Testing the correlations of five spins 1

Let Cᵢⱼ = ⟨Sᵢ·Sⱼ⟩, with ħ = 1. Does any state have these values?
  (a) C₁₂ = −1, C₁₃ = 0.4, C₁₄ = 0, C₁₅ = −0.6, C₂₃ = −0.6, C₂₄ = −0.7, C₂₅ = −0.3, C₃₄ = −0.2, C₃₅ = −0.9, C₄₅ = −1.3
  (b) C₁₂ = −0.2, C₁₃ = −1.8, C₁₄ = −0.4, C₁₅ = −0.4, C₂₃ = 0, C₂₄ = −1.1, C₂₅ = −0.3, C₃₄ = −0.7, C₃₅ = −0.3, C₄₅ = −0.1
  (c) C₁₂ = −0.6, C₁₃ = −0.5, C₁₄ = −0.2, C₁₅ = 0, C₂₃ = −0.5, C₂₄ = −0.3, C₂₅ = −0.9, C₃₄ = −0.4, C₃₅ = −0.8, C₄₅ = −0.9

(a) Each lies in a pair's range, [−2, 1]. The total spin S of a group fixes Σ Sᵢ·Sⱼ over its pairs at [S(S+1) − Σ s(s+1)]/2, and two groups with largest spins a ≥ b have a scalar product of at least −b(a + 1). So sums of C have floors, which the tables test on each group of sites.

For three sites, the sum over all pairs is at least (0 − 3·2)/2, at S = 0. The sum from each site in turn to the rest, such as C₁₂ + C₁₃, is at least (−1)·3.
sites | all pairs ≥ −3 | each site with the rest ≥ −3
1 2 3 | −1.2 | −0.6, −1.6, −0.2
1 2 4 | −1.7 | −1, −1.7, −0.7
1 2 5 | −1.9 | −1.6, −1.3, −0.9
1 3 4 | 0.2 | 0.4, 0.2, −0.2
1 3 5 | −1.1 | −0.2, −0.5, −1.5
1 4 5 | −1.9 | −0.6, −1.3, −1.9
2 3 4 | −1.5 | −1.3, −0.8, −0.9
2 3 5 | −1.8 | −0.9, −1.5, −1.2
2 4 5 | −2.3 | −1, −2, −1.6
3 4 5 | −2.4 | −1.1, −1.5, −2.2

For four sites, the sum over all pairs is at least (0 − 4·2)/2, at S = 0. The sum from each site in turn to the rest, such as C₁₂ + C₁₃ + C₁₄, is at least (−1)·4. The three ways of splitting them into two pairs give sums such as C₁₃ + C₁₄ + C₂₃ + C₂₄, of at least (−2)·3.
sites | all pairs ≥ −4 | each site with the rest ≥ −4 | two against two ≥ −6
1 2 3 4 | −2.1 | −0.6, −2.3, −0.4, −0.9 | −0.9, −1.8, −1.5
1 2 3 5 | −3 | −1.2, −1.9, −1.1, −1.8 | −1.1, −3.1, −1.8
1 2 4 5 | −3.9 | −1.6, −2, −2, −2.2 | −1.6, −3.6, −2.6
1 3 4 5 | −2.6 | −0.2, −0.7, −1.5, −2.8 | −1.7, −1.7, −1.8
2 3 4 5 | −4 | −1.6, −1.7, −2.2, −2.5 | −2.1, −2.4, −3.5

For five sites, the sum over all pairs is at least (0 − 5·2)/2, at S = 0. The sum from each site in turn to the rest, such as C₁₂ + C₁₃ + C₁₄ + C₁₅, is at least (−1)·5.
sites | all pairs ≥ −5 | each site with the rest ≥ −5
1 2 3 4 5 | −5.2 | −1.2, −2.6, −1.3, −2.2, −3.1

So no state has them: C₁₂ + C₁₃ + C₁₄ + C₁₅ + C₂₃ + C₂₄ + C₂₅ + C₃₄ + C₃₅ + C₄₅ = −1 + 0.4 − 0.6 − 0.6 − 0.7 − 0.3 − 0.2 − 0.9 − 1.3 = −5.2 is 4.0% beyond its floor.

(b) Each lies in a pair's range, [−2, 1].

sites | all pairs ≥ −3 | each site with the rest ≥ −3
1 2 3 | −2 | −2, −0.2, −1.8
1 2 4 | −1.7 | −0.6, −1.3, −1.5
1 2 5 | −0.9 | −0.6, −0.5, −0.7
1 3 4 | −2.9 | −2.2, −2.5, −1.1
1 3 5 | −2.5 | −2.2, −2.1, −0.7
1 4 5 | −0.9 | −0.8, −0.5, −0.5
2 3 4 | −1.8 | −1.1, −0.7, −1.8
2 3 5 | −0.6 | −0.3, −0.3, −0.6
2 4 5 | −1.5 | −1.4, −1.2, −0.4
3 4 5 | −1.1 | −1, −0.8, −0.4

sites | all pairs ≥ −4 | each site with the rest ≥ −4 | two against two ≥ −6
1 2 3 4 | −4.2 | −2.4, −1.3, −2.5, −2.2 | −3.3, −1.3, −3.8
1 2 3 5 | −3 | −2.4, −0.5, −2.1, −1 | −2.5, −0.9, −2.6
1 2 4 5 | −2.5 | −1, −1.6, −1.6, −0.8 | −2.2, −1.8, −1
1 3 4 5 | −3.7 | −2.6, −2.8, −1.2, −0.8 | −1.8, −3, −2.6
2 3 4 5 | −2.5 | −1.4, −1, −1.9, −0.7 | −2.4, −1.1, −1.5

So no state has them: C₁₂ + C₁₃ + C₁₄ + C₂₃ + C₂₄ + C₃₄ = −0.2 − 1.8 − 0.4 − 1.1 − 0.7 = −4.2 is 5.0% beyond its floor.

(c) Each lies in a pair's range, [−2, 1].

sites | all pairs ≥ −3 | each site with the rest ≥ −3
1 2 3 | −1.6 | −1.1, −1.1, −1
1 2 4 | −1.1 | −0.8, −0.9, −0.5
1 2 5 | −1.5 | −0.6, −1.5, −0.9
1 3 4 | −1.1 | −0.7, −0.9, −0.6
1 3 5 | −1.3 | −0.5, −1.3, −0.8
1 4 5 | −1.1 | −0.2, −1.1, −0.9
2 3 4 | −1.2 | −0.8, −0.9, −0.7
2 3 5 | −2.2 | −1.4, −1.3, −1.7
2 4 5 | −2.1 | −1.2, −1.2, −1.8
3 4 5 | −2.1 | −1.2, −1.3, −1.7

sites | all pairs ≥ −4 | each site with the rest ≥ −4 | two against two ≥ −6
1 2 3 4 | −2.5 | −1.3, −1.4, −1.4, −0.9 | −1.5, −1.7, −1.8
1 2 3 5 | −3.3 | −1.1, −2, −1.8, −1.7 | −1.9, −1.9, −2.8
1 2 4 5 | −2.9 | −0.8, −1.8, −1.4, −1.8 | −1.4, −1.8, −2.6
1 3 4 5 | −2.8 | −0.7, −1.7, −1.5, −1.7 | −1.4, −1.8, −2.4
2 3 4 5 | −3.8 | −1.7, −1.7, −1.6, −2.6 | −2.4, −2.7, −2.5

For five sites, the sum over all pairs is at least (0 − 5·2)/2, at S = 0. The sum from each site in turn to the rest, such as C₁₂ + C₁₃ + C₁₄ + C₁₅, is at least (−1)·5.
sites | all pairs ≥ −5 | each site with the rest ≥ −5
1 2 3 4 5 | −5.1 | −1.3, −2.3, −2.2, −1.8, −2.6

So no state has them: C₁₂ + C₁₃ + C₁₄ + C₁₅ + C₂₃ + C₂₄ + C₂₅ + C₃₄ + C₃₅ + C₄₅ = −0.6 − 0.5 − 0.2 − 0.5 − 0.3 − 0.9 − 0.4 − 0.8 − 0.9 = −5.1 is 2.0% beyond its floor.